A band-filling lower bound for the Kondo lattice model on the hexagonal close-packed lattice at n = 1

Spin-½ electrons move on an infinite three-dimensional lattice with sites A and B in each cell. Each site i also has a localized spin ½, labelled i′. Each cell's bonds, with the far end's cell offset in brackets, are of two types:
  α: A–B, B–A(1,0,0), B–A(0,1,0), B–A(0,0,1), B–A(1,0,1), B–A(0,1,1)
  β: A–A(1,0,0), B–B(1,0,0), A–A(0,1,0), B–B(0,1,0), A–A(1,−1,0), B–B(1,−1,0)
Each site has twelve bonds.

  H = −Σ_bonds t T_ij + Σ_sites J_K S_i·S_i′,

with T_ij = Σ_σ (c†_iσ c_jσ + h.c.), n_i = n_i↑ + n_i↓ and S_i the spin at i. Here t = 1 and J_K = 1.5. There is n = 1 electron per site, and e is the ground-state energy per site. How well does Pauli's principle for composite fermions bound e?

Bounds are rounded outwards (lower ones down, upper ones up). Gaps and percentages come from the printed numbers.

All sites are equivalent, so a ground state averaged over lattice symmetries and spin rotations has ⟨n_iσ⟩ = 1/2. Let F_i = (S_i′·σ)c_i, with σ the Pauli matrices, and y = S_i·S_i′. Summed over spin, c†F = 2y and F†F = (3/4)n_i − 2y. The mean anticommutators are 1 for c and 3/4 − 2⟨y⟩ for F, with no cross term, and ⟨y⟩ ≥ −3/4 makes the latter at most 9/4. For any μ and λ, H − (μ − 3λ/4)N is a quadratic form in (c, F), and each level ε of the hopping matrix gives it the block [[ε − μ, 0.375 + λ/2], [0.375 + λ/2, λ]]. Since 0 ≤ A†A ≤ {A, A†} for any sum A of these operators, the matching block of occupations lies between 0 and diag(1, 9/4). Its least energy f is the sum of the negative eigenvalues of that diagonal matrix times the form's block. They solve E² − τE + D = 0, with τ the product's trace and D its determinant. With both spins,
  e ≥ μ − 0.75λ + 2 avg f(ε),
where avg is the mean over the levels.

At wave vector k the levels solve ε² + (4 cos k₁ + 4 cos k₂ + 4 cos(k₁ − k₂))ε − 6 cos k₃ + 2 cos 2k₁ + 4 cos(k₁ + k₂) − 2 cos(k₁ + k₃) − 2 cos(k₁ − k₃) + 2 cos 2k₂ − 2 cos(k₂ + k₃) − 2 cos(k₂ − k₃) + 4 cos(2k₁ − k₂) − 2 cos(k₁ − k₂ + k₃) − 2 cos(k₁ − k₂ − k₃) + 4 cos(k₁ − 2k₂) + 2 cos(2k₁ − 2k₂) = 0. Let w sum the products of t over the walks of j steps from A to each site. By j:
    1: 1 on B(−1,0,−1), A(−1,0,0), B(−1,0,0), A(−1,1,0), B(0,−1,−1), A(0,−1,0), B(0,−1,0), B(0,0,−1), B, A(0,1,0), A(1,−1,0), A(1,0,0). Σw² = 12.
    2: 12 on A; 4 on 18 sites; 3 on A(0,0,−1), A(0,0,1); 2 on 18 sites; 1 on 18 sites. Σw² = 540.
    3: 48 on A; 45 on 12 sites; 24 on 6 sites; 18 on 20 sites; 15 on 12 sites; 12 on 6 sites; 9 on 12 sites; 6 on 18 sites; 5 on 6 sites; 3 on 36 sites; 2 on 6 sites; 1 on 18 sites. Σw² = 42240.
    4: 540 on A; 360 on 12 sites; 288 on 6 sites; 240 on A(0,0,−1), A(0,0,1); 204 on 18 sites; 158 on 12 sites; 148 on 6 sites; 96 on 12 sites; 80 on 12 sites; 72 on 6 sites; 64 on 6 sites; 58 on 12 sites; 52 on 24 sites; 48 on 6 sites; 32 on 12 sites; 24 on 12 sites; 18 on 24 sites; 16 on 12 sites; 15 on A(0,0,−2), A(0,0,2); 12 on 24 sites; 8 on 18 sites; 6 on 18 sites; 4 on 36 sites; 2 on 12 sites; 1 on 18 sites. Σw² = 4038300.
The moment M_j = avg ε^j is (−1)^j w at the start, and M_2j = Σw². These and longer walks give M_1 = 0, M_2 = 12, M_3 = −48, M_4 = 540, M_5 = −4320, M_6 = 42240, M_7 = −403200 and M_8 = 4038300.

A site's |t| add up to 12, so x = ε/12 lies in [−1, 1], and any polynomial p(x) ≤ f there gives a bound. It suffices that p ≤ 0, p ≤ τ and p² − τp + D ≥ 0, which exact root isolation confirms. The mean of x^j is M_j/12^j.
  μ = −0.1, λ = 0: τ = ε + 0.1, D = −81/256, p = −9.888x² + 5.835x − 0.948, and −0.1 + 2(−0.948 − 9.888 × 1/12) gives e ≥ −3.6440.
  μ = 1, λ = 0.1: τ = ε − 0.775, D = 0.225ε − 4041/6400, p = −10.162x⁴ − 18.269x³ − 10.972x² + 9.373x − 1.333, and 0.925 + 2(−1.333 − 10.972 × 1/12 − 18.269 × (−1/36) − 10.162 × 5/192) gives e ≥ −3.0840.
  μ = 1, λ = 0.1: τ = ε − 0.775, D = 0.225ε − 4041/6400, p = 11.783x⁶ + 17.456x⁵ − 5.428x⁴ − 20.384x³ − 11.551x² + 9.442x − 1.321, and 0.925 + 2(−1.321 − 11.551 × 1/12 − 20.384 × (−1/36) − 5.428 × 5/192 + 17.456 × (−5/288) + 11.783 × 55/3888) gives e ≥ −3.0652.
For the last, with each entry rounded from its exact value:
ε | τ | D | roots | f | p
−12 | −12.775 | −3.331 | −13.031, 0.256 | −13.031 | −13.031
−9 | −9.775 | −2.656 | −10.040, 0.265 | −10.040 | −10.063
−6 | −6.775 | −1.981 | −7.056, 0.281 | −7.056 | −7.082
−3 | −3.775 | −1.306 | −4.094, 0.319 | −4.094 | −4.120
0 | −0.775 | −0.631 | −1.272, 0.497 | −1.272 | −1.321
3 | 2.225 | 0.044 | 0.020, 2.205 | 0 | −0.002
6 | 5.225 | 0.719 | 0.141, 5.084 | 0 | −1.645
9 | 8.225 | 1.394 | 0.173, 8.052 | 0 | −4.814
12 | 11.225 | 2.069 | 0.187, 11.038 | 0 | −0.003

Upper bounds come from trial states. Uncorrelated sites, filled at random so as to minimize just the on-site terms, have energy −1.125. A Fermi sea among frozen local spins (hardly any net spin) gives e ≤ −2.6372. Separate rods holding 1/3 of the bonds, in matrix-product states of bond dimension 50, give e ≤ −1.8585. A gap is the distance from a lower bound to −2.6372, relative to the energy −1.125 + 2.6372 = 1.5122 gained over the uncorrelated sites.

Higher degrees use longer walks:
highest degree allowed | μ | λ | lower bound | gap | seconds
2 | −0.1 | 0 | −3.6440 | 67% | 0.2
4 | 1 | 0.1 | −3.0840 | 30% | 0.1
6 | 1 | 0.1 | −3.0652 | 28% | 0.2
8 | 0.72 | 0.08 | −3.0069 | 24% | 0.2
12 | 0.72 | 0.09 | −2.9772 | 22% | 0.3
16 | 0.76 | 0.06 | −2.9684 | 22% | 0.8
24 | 0.71 | 0.07 | −2.9606 | 21% | 1

Bounding the two parts of H separately gives −2.6535 for the free band (at degree 24) and −1.125 for the on-site term, or −3.7785 together, a gap of 75%. The table's last row closes 72% of that. With λ = 0, which leaves out the identity for F†F, degree 24 gives −2.9993 in place of −2.9606.

Anderson's bound instead spreads one cell of H − μN over equivalent terms of an operator h on the sites A000 B000 A010 A100, numbered from 1, and takes its lowest level over all particle numbers. Sites are named by position, so B100 is site B of cell (1,0,0). The best weights, at μ = 3.45, round to
  h = −6(T_12 + T_23 + T_24)/3 − 6(T_13 + T_14 + T_34)/3 + 2.25(S_1·S_1′ + S_3·S_3′ + S_4·S_4′)/3 + 0.75 S_2·S_2′ − 5.18(n_1 + n_3 + n_4)/3 − 1.72 n_2.
With 0, 1, 2, … electrons the lowest levels are about 0.00, −8.02, −15.48, −15.78, −16.077, −16.00, −15.48, −14.64, −13.80. The proved minimum gives e ≥ [−16.0767 + 3.45 × 2]/2 ≥ −4.5884.
Below, n varies, and new upper bounds are from mean-field states.
n | separate parts | degree 24 | cluster | upper bound
1/4 | −2.0852 | −1.8519 | −3.1487 | −1.7927
1/2 | −3.1105 | −2.6612 | −6.0142 | −2.5331
3/4 | −3.6038 | −2.9665 | −5.3013 | −2.7450
1 | −3.7785 | −2.9606 | −4.5884 | −2.6372
The cluster never beats the degree-24 bound here.

Result: −2.9606 ≤ e ≤ −2.6372, a gap of 21%. The lower bound comes from band filling at degree 24, by a separate certificate that is not shown.